Spin-1 Ising chain, with J₁, J₂, L, W, D and h

An infinite chain has spins S = 0 or ±1. The energy is the sum over i of w = J₁Sᵢ₋₁Sᵢ + J₂Sᵢ₋₂Sᵢ + LSᵢ₋₂Sᵢ₋₁²Sᵢ + WSᵢ₋₂Sᵢ₋₁Sᵢ + DSᵢ² − hSᵢ. Bound the least energy per site, E₀, over all sequences, for (J₁, J₂, L, W, D, h) = (7, 8, −3, −2, 5, 21), (2, 2, −1, 2, 3, 10) and (5, 5, 3, −5, 2, 4).

A sequence is a walk v → v′ on 9 states, the last two symbols, and w(x) is the cost of appending x. For any function u, u(v′) − u(v) telescopes, so E₀ ≥ min [w + u(v′) − u(v)] over all steps. Any cycle's mean cost is an upper bound, and the best u reaches the minimum mean cycle.

For (7, 8, −3, −2, 5, 21), no step is cheaper than appending + to −−, so E₀ ≥ −7 − 8 + 3 − 2 + 5 − 21 = −30. Howard's policy iteration chooses one step p from each state, at first the cheapest. It keeps the best cycle, reroutes the states that miss it, and solves u(v) = w − (cycle mean) + u(v′) along p. The next round takes the steps of least w + u(v′). The table gives each round's p, after rerouting, and its u.

v | w(+) | w(0) | w(−) | p₁ | u₁ | p₂ | u₂ | p₃ | u₃
++ | −6 | 0 | 16 | + | 0 | + | 0 | 0 | 0
+0 | −8 | 0 | 18 | + | −5 | 0 | −7 | 0 | −25/4
+− | −16 | 0 | 26 | + | −16 | + | −16 | + | −31/2
0+ | −9 | 0 | 19 | + | −3 | + | −3 | + | −11/4
00 | −16 | 0 | 26 | + | −13 | + | −13 | + | −25/2
0− | −23 | 0 | 33 | + | −23 | + | −23 | + | −45/2
−+ | −12 | 0 | 22 | + | −6 | + | −6 | + | −23/4
−0 | −24 | 0 | 34 | + | −21 | + | −21 | + | −41/2
−− | −30 | 0 | 40 | + | −30 | + | −30 | + | −59/2

Gaps are relative to the full range of the energy per site, from the minimum to the maximum mean cycle, 185/4.
Round 1: repeating (+) gives E₀ ≤ −6. The worst step, +0 → 00, gives E₀ ≥ −13 + 5 = −8, a gap of 4.3%.
Round 2: repeating (+) gives E₀ ≤ −6. The worst step, ++ → +0, gives E₀ ≥ −7, a gap of 2.2%.
Round 3: repeating (00++) gives E₀ ≤ −25/4. Take u = u₃. Then no excess Δ = w + u(v′) − u(v) + 25/4 is negative:

v | u | Δ(+) | Δ(0) | Δ(−)
++ | 0 | 1/4 | 0 | 27/4
+0 | −25/4 | 7/4 | 0 | 8
+− | −31/2 | 0 | 5/4 | 73/4
0+ | −11/4 | 0 | 11/4 | 25/2
00 | −25/2 | 0 | 25/4 | 89/4
0− | −45/2 | 0 | 33/4 | 129/4
−+ | −23/4 | 0 | 23/4 | 37/2
−0 | −41/2 | 0 | 57/4 | 153/4
−− | −59/2 | 0 | 61/4 | 185/4

Δ vanishes along 00 → 0+ → ++ → +0 → 00, which repeats (++00), so E₀ = (J₁ + 2D − 2h)/4 = −25/4. No other cycle ties. A cheapest fault, …(++00) +++00 (++00)…, pays 1/4 on ++ → ++. Now vary h ≥ 0 alone. As E₀ is concave, certificates at the crossings and limits (not shown) prove the whole table.

a ground state | E₀ | range
(+0−0+−−) | (h − 12)/7 | 0 ≤ h ≤ 1/3
(+0−) | −5/3 | 1/3 ≤ h ≤ 23/3
(++−0+0−) | (−4 − h)/7 | 23/3 ≤ h ≤ 47/4
(+00) | (5 − h)/3 | 47/4 ≤ h ≤ 31/2
(++00) | (17 − 2h)/4 | 31/2 ≤ h ≤ 43/2
(+) | 15 − h | h ≥ 43/2

For (2, 2, −1, 2, 3, 10), no step is cheaper than appending + to +−, so E₀ ≥ −2 + 2 − 1 − 2 + 3 − 10 = −10.

v | w(+) | w(0) | w(−) | p₁ | u₁ | p₂ | u₂ | p₃ | u₃
++ | −2 | 0 | 8 | + | 0 | 0 | 5/2 | − | 0
+0 | −5 | 0 | 11 | + | −6 | + | 0 | + | −10/3
+− | −10 | 0 | 16 | + | −14 | + | −21/2 | + | −34/3
0+ | −5 | 0 | 11 | + | −3 | 0 | 5/2 | + | −5/3
00 | −7 | 0 | 13 | + | −8 | + | −2 | + | −16/3
0− | −9 | 0 | 15 | + | −13 | + | −19/2 | + | −31/3
−+ | −8 | 0 | 14 | + | −6 | + | −3 | + | −14/3
−0 | −9 | 0 | 15 | + | −10 | + | −4 | + | −22/3
−− | −8 | 0 | 14 | + | −12 | + | −17/2 | + | −28/3

Gaps are relative to the full range, 52/3.
Round 1: repeating (+) gives E₀ ≤ −2. A worst step, ++ → +0, gives E₀ ≥ −6, a gap of 23%.
Round 2: repeating (+0) gives E₀ ≤ −5/2. A worst step, ++ → +−, gives E₀ ≥ 8 − 21/2 − 5/2 = −5, a gap of 14%.
Round 3: repeating (−++) gives E₀ ≤ −10/3. Take u = u₃. Then no excess Δ = w + u(v′) − u(v) + 10/3 is negative:

v | u | Δ(+) | Δ(0) | Δ(−)
++ | 0 | 4/3 | 0 | 0
+0 | −10/3 | 0 | 4/3 | 22/3
+− | −34/3 | 0 | 22/3 | 64/3
0+ | −5/3 | 0 | 5/3 | 14/3
00 | −16/3 | 0 | 10/3 | 34/3
0− | −31/3 | 0 | 19/3 | 58/3
−+ | −14/3 | 0 | 14/3 | 32/3
−0 | −22/3 | 0 | 16/3 | 46/3
−− | −28/3 | 0 | 16/3 | 52/3

Δ vanishes along +0 → 0+ → ++ → +0, which repeats (++0), so E₀ = (J₁ + J₂ + 2D − 2h)/3 = −10/3. Other cycles, such as (++−), have no excess either. In all, 6 steps on 5 states lie on such cycles. The largest eigenvalue of their adjacency matrix is the root 1.2599 of x³ − 2, whose logarithm, 0.231, is the residual entropy per site. Now vary D alone.

a ground state | E₀ | range
(++−) | (3D − 19)/3 | D ≤ 3
(++0) | (2D − 16)/3 | 3 ≤ D ≤ 5
(++00) | (D − 9)/2 | 5 ≤ D ≤ 7
(+00) | (D − 10)/3 | 7 ≤ D ≤ 10
(0) | 0 | D ≥ 10

For (5, 5, 3, −5, 2, 4), no step is cheaper than appending + to −−, so E₀ ≥ −5 − 5 − 3 − 5 + 2 − 4 = −20.

v | w(+) | w(0) | w(−) | p₁ | u₁ | p₂ | u₂
++ | 6 | 0 | −2 | − | 0 | − | 0
+0 | 3 | 0 | 1 | 0 | 13 | + | 12
+− | 6 | 0 | −2 | − | −4 | − | −4
0+ | 3 | 0 | 1 | − | 3 | − | 3
00 | −2 | 0 | 6 | + | 7 | + | 7
0− | −7 | 0 | 11 | + | 5 | + | 5
−+ | 0 | 0 | 4 | + | 6 | + | 6
−0 | −7 | 0 | 11 | + | 2 | + | 2
−− | −20 | 0 | 24 | + | −8 | + | −8

Gaps are relative to the full range, 30.
Round 1: repeating (−−++) gives E₀ ≤ −6. A worst step, +0 → 0+, gives E₀ ≥ 3 + 3 − 13 = −7, a gap of 3.3%.
Round 2: repeating (−−++) gives E₀ ≤ −6. Take u = u₂. Then no excess Δ = w + u(v′) − u(v) + 6 is negative:

v | u | Δ(+) | Δ(0) | Δ(−)
++ | 0 | 12 | 18 | 0
+0 | 12 | 0 | 1 | 0
+− | −4 | 22 | 12 | 0
0+ | 3 | 6 | 15 | 0
00 | 7 | 0 | 6 | 10
0− | 5 | 0 | 3 | 4
−+ | 6 | 0 | 12 | 0
−0 | 2 | 0 | 11 | 20
−− | −8 | 0 | 16 | 30

Δ vanishes along −− → −+ → +− → −−, which repeats (+−−), so E₀ = (3W + 3D + h − J₁ − J₂ − L)/3 = −6. Other cycles, such as (++−−), have no excess either. In all, 5 steps on 4 states lie on such cycles. The largest eigenvalue of their adjacency matrix is the root 1.2207 of x⁴ − x − 1, whose logarithm, 0.199, is the residual entropy per site. Now vary W alone.

a ground state | E₀ | range
(+−−) | W − 1 | W ≤ −5
(++−−) | −6 | −5 ≤ W ≤ 7/3
(++−) | (−11 − 3W)/3 | W ≥ 7/3